Hydrogen in a hard sphere with an electric field and a magnetic field

In atomic units and without spin, H = ½(p + A)² − 1/r + 0.05z, with A = 0.05(−y, x, 0), in the continuum ball r < 6, with ψ = 0 at its wall. Enclose E, the lowest level with L_z = 0. Levels are counted within that sector.

Bounds are rounded outwards (lower ones and floors down, upper ones up). Gaps come from the printed numbers.

Split off U = 0.05z + 0.00125(x² + y²), which is at least −0.3 in the ball. The rest, including 0.05L_z, separates, and local energies bound its first levels:
level | orbital | at least | with U = −0.3
1 | 1s | −0.4993 | −0.7993
2 | 2p | −0.0556 | −0.3556
3 | 2s | 0.0127 | −0.2873
4 | 3d | 0.1803 | −0.1197

Try f = (6 − r)Y(0, 0), where Y(ℓ, m) are normalized spherical harmonics with Condon–Shortley signs.
  zY(0, 0) = r[(√3/3)Y(1, 0)], and ⟨r⟩ = 3.
  (x² + y²)Y(0, 0) = r²[(2/3)Y(0, 0) − (2√5/15)Y(2, 0)], and ⟨r²⟩ = 72/7.
With ⟨½p²⟩ = 5/36 and ⟨1/r⟩ = 5/12, E ≤ 5/36 − 5/12 + 3/350 ≤ −0.2692, and the variance is 0.09577. Temple's bound E ≥ ⟨H⟩ − variance/(ρ − ⟨H⟩) needs a floor ρ under level 2 but above ⟨H⟩, and −0.3556 is too low.

To raise it, replace U by sU − 0.3(1 − s), so that every level rises with s. A floor ρ for one level then stays valid at larger s. There, each negative root of (H − ρ)v = μ(H − ρ)²v in a basis gives a floor ρ + 1/μ for one of the levels below (Lehmann). With 105 polynomials, and each s chosen beforehand from their Ritz values:
s | floor used | new floors, from level 1 | seconds, given the matrices
0.45 | −0.1197 for level 4 | −0.6643, −0.2382, −0.1347 | 0.004
0.9 | −0.1347 for level 3 | −0.5313, −0.1417 | 0.004
With ρ = −0.1417 as the floor for level 2, the single function f gives E ≥ −0.26921 − 0.09577/0.1275 ≥ −1.03. Four orthogonal functions, each normalized, do better:
function | row of H | row of H² | coefficient
(6 − r)Y(0, 0) | −0.2692, 0.2261, 0.0926, 0 | 0.1682, −0.1142, −0.0121, 0.0290 | 5
(6 − r)(r − 3)Y(0, 0) | 0.2261, 0.0100, 0.0612, 0.0791 | −0.1142, 0.3094, 0.0406, 0.0819 | −1
r(6 − r)Y(1, 0) | 0.0926, 0.0612, 0.0075, 0.1756 | −0.0121, 0.0406, 0.0671, 0.1827 | −3
r(6 − r)(r − 15/4)Y(1, 0) | 0, 0.0791, 0.1756, 0.5405 | 0.0290, 0.0819, 0.1827, 0.8155 | 1
That mixture has ⟨H⟩ ≈ −11.9956/36 ≈ −0.3332, ⟨H²⟩ ≈ 6.7124/36 ≈ 0.1865 and variance 0.0755, so −0.73 ≤ E ≤ −0.33.

Lehmann's lower bound is Temple's for the best mixture. Here it and Ritz's upper bound use polynomials in r, x, y and z that vanish at the wall, and Δ ≈ 0.381 is the distance to level 2.
degree | functions | Lehmann from −0.3556 | Lehmann from −0.1417 | Ritz | gap/Δ | seconds, given the matrices
1 | 1 | no bound | −1.03 | −0.26 | 2.0 | 0.002
2 | 3 | −3.2 | −0.76 | −0.40 | 0.94 | 0.002
3 | 6 | −1.25 | −0.68 | −0.47 | 0.55 | 0.003
4 | 10 | −0.73 | −0.576 | −0.497 | 0.21 | 0.003
5 | 15 | −0.530 | −0.513 | −0.501 | 0.031 | 0.003
7 | 28 | −0.50218 | −0.502096 | −0.502044 | 1.4e-4 | 0.003
9 | 45 | −0.50204593 | −0.502045789 | −0.502045695 | 2.5e-7 | 0.005

The best function has ⟨z⟩ ≈ −0.212 (f has 0) and ⟨x² + y²⟩ ≈ 1.95 (f has 6.86), and its largest weights are 0.9883 on Y(0, 0), 0.0114 on Y(1, 0), 2.1e-4 on Y(2, 0) and 3.4e-6 on Y(3, 0) (uncertified).

Scaling the applied fields:
factor | steps in s | level 2's floor before | after | lower | upper
0.1 | 0 | −0.0856 | −0.0856 | −0.499305 | −0.499303
0.3 | 1 | −0.1456 | −0.0873 | −0.499519 | −0.499518
0.7 | 2 | −0.2656 | −0.0944 | −0.500608 | −0.500607
1 | 2 | −0.3556 | −0.1417 | −0.502046 | −0.502045
1.3 | 3 | −0.4456 | −0.1507 | −0.504084 | −0.504083